Sums of squares for the gap of a 6-state chain with a matrix-product ground state

On an infinite chain with the states |0⟩, |1⟩, |2⟩, |3⟩, |4⟩, |5⟩, Ω has amplitudes ⋯A(s₁)A(s₂)⋯, where
A(0) = [[0,0,0], [1,0,0], [0,−1,0]]
A(1) = [[0,0,0], [0,0,1], [0,0,0]]
A(2) = [[0,0,0], [1,0,0], [0,0,0]]
A(3) = [[1,0,0], [0,1,0], [0,0,−1]]
A(4) = [[0,1,0], [0,0,1], [0,0,0]]
A(5) = [[1,0,0], [0,1,0], [0,0,1]]
In H = Σhᵢ, each h projects 2 adjacent sites on the kernel of their density matrix in Ω. Bound the bulk gap Δ.

All bounds are rounded outwards (lower ones down, upper ones up). The percentage width comes from the printed bounds.

The entries of A(s₁)A(s₂) give the 2-site states that occur in Ω:
(1,1): |33⟩ + |35⟩ + |40⟩ + |42⟩ + |53⟩ + |55⟩
(1,2): |34⟩ + |43⟩ + |45⟩ + |54⟩
(1,3): |41⟩ + |44⟩
(2,1): |03⟩ + |05⟩ + |23⟩ + |25⟩ + |30⟩ + |32⟩ + |50⟩ + |52⟩
(2,2): |04⟩ − |10⟩ + |24⟩ + |33⟩ + |35⟩ − |40⟩ + |53⟩ + |55⟩
(2,3): −|13⟩ + |15⟩ + |31⟩ + |34⟩ − |43⟩ + |45⟩ + |51⟩ + |54⟩
(3,1): −|00⟩ − |02⟩
(3,2): −|03⟩ − |05⟩ + |30⟩ − |50⟩
(3,3): −|01⟩ − |04⟩ + |33⟩ − |35⟩ − |53⟩ + |55⟩
They span 9 of 36 dimensions. Products of length 2 span all 3×3 matrices and 3 sites have exactly 9 zero-energy states. So on any longer stretch those differ only by their end indices, and Ω is the infinite chain's only one. The range of h, split into the parts P that it does not mix, is the orthogonal complement, spanned by these orthogonal vectors (squared norms in brackets):
P₁: φ₁ = |11⟩ (1); φ₂ = |12⟩ (1); φ₃ = |14⟩ (1); φ₄ = |20⟩ (1); φ₅ = |21⟩ (1); φ₆ = |22⟩ (1)
P₂: φ₇ = |00⟩ − |02⟩ (2)
P₃: φ₈ = |10⟩ + |24⟩ (2); φ₉ = |33⟩ − |55⟩ (2); φ₁₀ = |35⟩ − |53⟩ (2); φ₁₁ = |01⟩ − |04⟩ − |40⟩ + |42⟩ (4); φ₁₂ = |01⟩ − |04⟩ − |10⟩ + |24⟩ + |40⟩ − |42⟩ (6); φ₁₃ = |01⟩ − |04⟩ + 2|10⟩ − 2|24⟩ + |33⟩ + |35⟩ − |40⟩ − 3|42⟩ + |53⟩ + |55⟩ (24); φ₁₄ = 13|01⟩ + 11|04⟩ + 2|10⟩ − 2|24⟩ + 5|33⟩ − 7|35⟩ + 3|40⟩ + |42⟩ − 7|53⟩ + 5|55⟩ (456)
P₄: φ₁₅ = |03⟩ − |05⟩ (2); φ₁₆ = |23⟩ − |25⟩ (2); φ₁₇ = |32⟩ − |52⟩ (2); φ₁₈ = |23⟩ + |25⟩ − |30⟩ − |50⟩ (4); φ₁₉ = |03⟩ + |05⟩ + |30⟩ − |32⟩ − |50⟩ − |52⟩ (6); φ₂₀ = 2|03⟩ + 2|05⟩ − 3|23⟩ − 3|25⟩ − |30⟩ + 4|32⟩ − 5|50⟩ + 4|52⟩ (84)
P₅: φ₂₁ = |13⟩ + |15⟩ (2); φ₂₂ = |31⟩ − |51⟩ (2); φ₂₃ = |34⟩ − |45⟩ (2); φ₂₄ = |13⟩ − |15⟩ + |31⟩ + |51⟩ (4); φ₂₅ = |34⟩ + |45⟩ − 2|54⟩ (6); φ₂₆ = 3|13⟩ − 3|15⟩ − 3|31⟩ + 2|34⟩ − 6|43⟩ + 2|45⟩ − 3|51⟩ + 2|54⟩ (84)
P₆: φ₂₇ = |41⟩ − |44⟩ (2)

The transfer map E(X) = ΣA(s)XA(s)ᵀ is [[2,1,0], [2,2,2], [0,1,2]] on X₁₁,X₂₂,X₃₃, [[2,1], [−1,0]] on X₁₂,X₂₃ (likewise transposed) and 0 on X₁₃ (likewise transposed). From x³(x − 1)⁴(x − 2)(x − 4) = 0 its top eigenvalue is λ = 4, with left eigenvector L = diag(1, 1, 1) and right R = diag(1, 2, 1). The next in modulus is 2, so the correlation length is 1.44.

Upper bound. Superpose, with phases zˣ = e^(ikx), the states in which site x has B in place of A, where B(0) = 0, B(1) = 0, B(2) = 0, B(3) = 2e₂₁, B(4) = e₁₁ + 2e₂₂, B(5) = 2e₂₁ in matrix units eᵢⱼ. A term of H feels only the copies with B under it, and each φ with N ≠ 0 contributes:
φ | N = ⟨φ|BA + zAB⟩ | tr(N†LNR)/‖φ‖²
φ₈ | ze₂₁ | 1/2
φ₁₁ | −ze₂₁ + 2ze₃₂ | 9/4
φ₁₂ | 2ze₃₂ | 4/3
φ₁₃ | 5ze₂₁ + 2ze₃₂ | 11/8
φ₁₄ | ze₂₁ − 22ze₃₂ | 17/8
φ₁₉ | −4ze₃₁ | 8/3
φ₂₀ | −8ze₃₁ | 16/21
φ₂₃ | (−1−z)e₁₁ + 2ze₂₂ | 5 + cos k
φ₂₅ | (1+z)e₁₁ − 2ze₂₂ | 5/3 + (1/3) cos k
φ₂₆ | (−4−4z)e₁₁ + 8ze₂₂ | 40/21 + (8/21) cos k
φ₂₇ | (−1−2z)e₁₂ | 5 + 4 cos k
The sum 295/12 + (40/7) cos k, over λ²tr(LR) = 64, is the energy per site: 2545/5376 at k = 0. Copies 0,1,2,3 sites apart overlap by 17/16, 5/8, 1/4, 11/128, and the Fourier sum of all overlaps is the squared norm per site, 49/16. So Δ ≤ 0.155. The single mode Σₓe^(ikx)(Oₓ − ⟨O⟩)Ω with O = |4⟩⟨2| and k = 0 gives 169/304. Optimizing B on 1, 2 sites (45, 270 parameters, 0.3 s) gives Δ ≤ 0.147, 0.131 at k = 0.

Lower bounds. Let εₘ be the least nonzero level of m consecutive terms with open ends. Terms more than 1 apart commute, so their products are ≥ 0, and ‖h‖ ≤ 1. Squaring the block and adding its translates, as Knabe did, then gives Δ ≥ (mεₘ − 1)/(m − 1), which no length below makes positive. More flexibly, a semidefinite program makes Σᵢⱼhᵢhⱼ/(m − |i − j|) − γΣhᵢ/m + Y⊗1 − 1⊗Y ≥ 0 on the block, where Y acts on the excited states of m − 1 terms, within each class of strings that they connect. Over all translates Y cancels and only distant products are missing, so H² ≥ γH and Δ ≥ γ.
m | largest matrix | εₘ ≥ | unknowns in Y | γ | seconds
2 | 56 | 0.1230 | 78 | fails (≈ −0.28) | 0.1
3 | 296 | 0.1194 | 3827 | 0.0721 | 26

What mattered at m = 3. Each version of that inequality is limited by a worst block state (uncertified), whose products at distance 0, 1, … add up to about the best γ, in units of its energy. With Y = 0 it has 23.6, 52.8, 23.6% of its energy on successive terms (averaged over degenerate states), whereas Y forces equal shares.
version | % of its energy in the leading parts of h | products by distance | γ
Y = 0 | P₃: 41, P₁: 22, P₆: 19, P₄: 9, the rest: 9 | 1.000, −1.339, 0.062 | none
no products beyond distance 1 | P₃: 66, P₁: 11, P₆: 8, P₄: 7, the rest: 8 | 1.000, −1.151 | none
full | P₃: 45, P₁: 15, P₄: 14, P₅: 14, the rest: 12 | 1.0000, −0.9982, 0.0704 | 0.0721
The best trial state puts 15, <1, 26, 24, 24, 11% of its energy in P₁, P₂, P₃, P₄, P₅, P₆ (averaged over 2 degenerate ones).

So 0.0721 ≤ Δ ≤ 0.131, a width of 45% of the upper bound. A ring of 5 sites has gap 0.102 (uncertified).